Moment bounds for ions of spin 1/2 and 3/2 joined by a ligand at 80°

The cluster has six orbitals and eight electrons, with model parameters in eV:
- ion A: orbital d₁ at ε = 0; U = 3
- ligand L: orbitals x and y at ε = −6; U = 4, J = 1.2
- ion B: orbitals d₁, d₂ and d₃ at ε = −4; U = 3, J = 0.5
Each atom has Σ εᵢnᵢ + U Σ nᵢ↑nᵢ↓, plus Kanamori's (U − 5J/2)nᵢnⱼ − 2J Sᵢ·Sⱼ + J(c†ᵢ↑c†ᵢ↓cⱼ↓cⱼ↑ + h.c.) for each pair of its orbitals. The hopping −t Σσ (c†ᵢσ cⱼσ + h.c.) has t = 0.51 for A(d₁)–L(x); t = −0.51 for B(d₁)–L(x); t = 0.61 for A(d₁)–L(y) and B(d₁)–L(y).

E(S) is this finite model's lowest energy with total spin S, measured from −19.5 eV, the rounded minimum without hopping. Do high-degree operators on single atoms or bilinears between atoms give the better lower bound?

Bounds are rounded outwards (lower ones down, upper ones up). Gaps and percentages come from the printed numbers, and those marked ≤ are rounded up.

Writing n(s) for n electrons with spin s, the interacting atoms have these lowest energies at and near their fillings:
- A: 0(0) at 0; 1(1/2) at 0; 2(0) at 3
- L: 2(0) at −9.2; 2(1) at −11.6; 3(1/2) at −12; 4(0) at −12
- B: 2(0) at −5.5; 2(1) at −6.5; 3(1/2) at −6; 3(3/2) at −7.5; 4(0) at −3.5; 4(1) at −4.5

Without hopping, a lowest state has 1(1/2) on A, 4(0) on L and 3(3/2) on B, at −12 − 7.5. With it, numerical eigenvectors give E(0) ≤ 0.8952, E(1) ≤ −0.39155 and E(2) ≤ −0.39353. For certified lower bounds we minimize ⟨H⟩ over symmetric moments that make ⟨X†Y⟩ positive semidefinite for X and Y in one list for the whole cluster, in a state annihilated by Σnᵢ − 8, by the total Sᶻ − S and S⁺, and by operators that lead to an impossible sector. The list always has 1, c, c† and the bilinears within each atom.

One route adds the bilinears between atoms, which gives the D, Q and G conditions. The other makes each interacting atom's density matrix positive, and adds the spin-½ parts of its cubic operators c†cc and quintic ones c†c†ccc, with adjoints, in which just one orbital, a hopping one, appears an odd number of times. For example, with L's orbitals numbered in order, the commutator of c₁↑ with that atom's energy is −6c₁↑ + 4n₁↓c₁↑ + 0.4n₂↑c₁↑ + 1.6n₂↓c₁↑ − 1.2S⁻₂c₁↓ + 1.2c†₁↓c₂↓c₂↑. Spin dressing adds Sᶻc↑ + S⁻c↓, with an ion's spin and another atom's hopping electron.

constraints | moments for each S | seconds | E(1) ≥ | E(2) ≥ | gap/|E(1)|
atomic density matrices | 165, 165 | 0.5 | −0.4596 | −0.3948 | 17%
those + cubic | 315, 315 | 1.0 | −0.4056 | −0.39354 | 3.6%
those + cubic + quintic | 827, 827 | 5.7 | −0.4049 | −0.39354 | 3.4%
DQG | 278, 278 | 0.5 | −0.39156 | −0.39354 | ≤0.01%
DQG + atomic density matrices | 323, 323 | 1.0 | −0.39156 | −0.39354 | ≤0.01%
both routes | 923, 923 | 12 | −0.39156 | −0.39354 | ≤0.01%
both + spin dressing | 1227, 1227 | 24 | −0.39156 | −0.39354 | ≤0.01%

For the triplet, which hopping takes down to −0.392 eV, DQG ends within 0.01 meV, while the atomic route leaves 13.35 meV. The trial states put the triplet 1.98 meV above the quintet, and the table proves at least 1.97 meV. These are some uncertified optimal moments for S = 1, each rounded on its own, where a hop is Σσ (c†c + h.c.).

mean of | first row | with cubic | DQG | last row | trial state, symmetrized
electrons in A(d₁) | 1.000 | 1.028 | 1.056 | 1.056 | 1.056
electrons in L(x) | 1.973 | 1.950 | 1.955 | 1.955 | 1.955
electrons in L(y) | 1.875 | 1.924 | 1.933 | 1.933 | 1.933
electrons in B(d₁) | 1.000 | 1.048 | 1.056 | 1.056 | 1.056
electrons in B(d₂) | 1.076 | 1.025 | 1.000 | 1.000 | 1.000
spin squared on A | 0.750 | 0.729 | 0.708 | 0.708 | 0.708
spin squared on B | 3.481 | 3.578 | 3.651 | 3.651 | 3.651
hop A(d₁)–L(x) | 0.161 | 0.311 | 0.286 | 0.286 | 0.286
hop A(d₁)–L(y) | 0.622 | 0.398 | 0.361 | 0.361 | 0.361
hop L(x)–B(d₁) | −0.156 | −0.297 | −0.285 | −0.285 | −0.285
hop L(y)–B(d₁) | 0.616 | 0.380 | 0.361 | 0.361 | 0.361
spin product of A and B | −1.091 | −1.134 | −1.157 | −1.157 | −1.157

Scaling every hopping changes the comparison as follows, leaving out S = 2 (within 1 meV throughout).

S | factor | E(S) ≤ | with cubic | gap | DQG | gap
1 | 0.25 | −0.026205 | −0.026269 | 0.24% | −0.026206 | ≤0.01%
1 | 0.5 | −0.10325 | −0.10425 | 0.97% | −0.10326 | ≤0.01%
1 | 2 | −1.34603 | −1.501 | 12% | −1.34605 | ≤0.01%
1 | 4 | −4.5683 | −4.855 | 6.3% | −4.5697 | 0.031%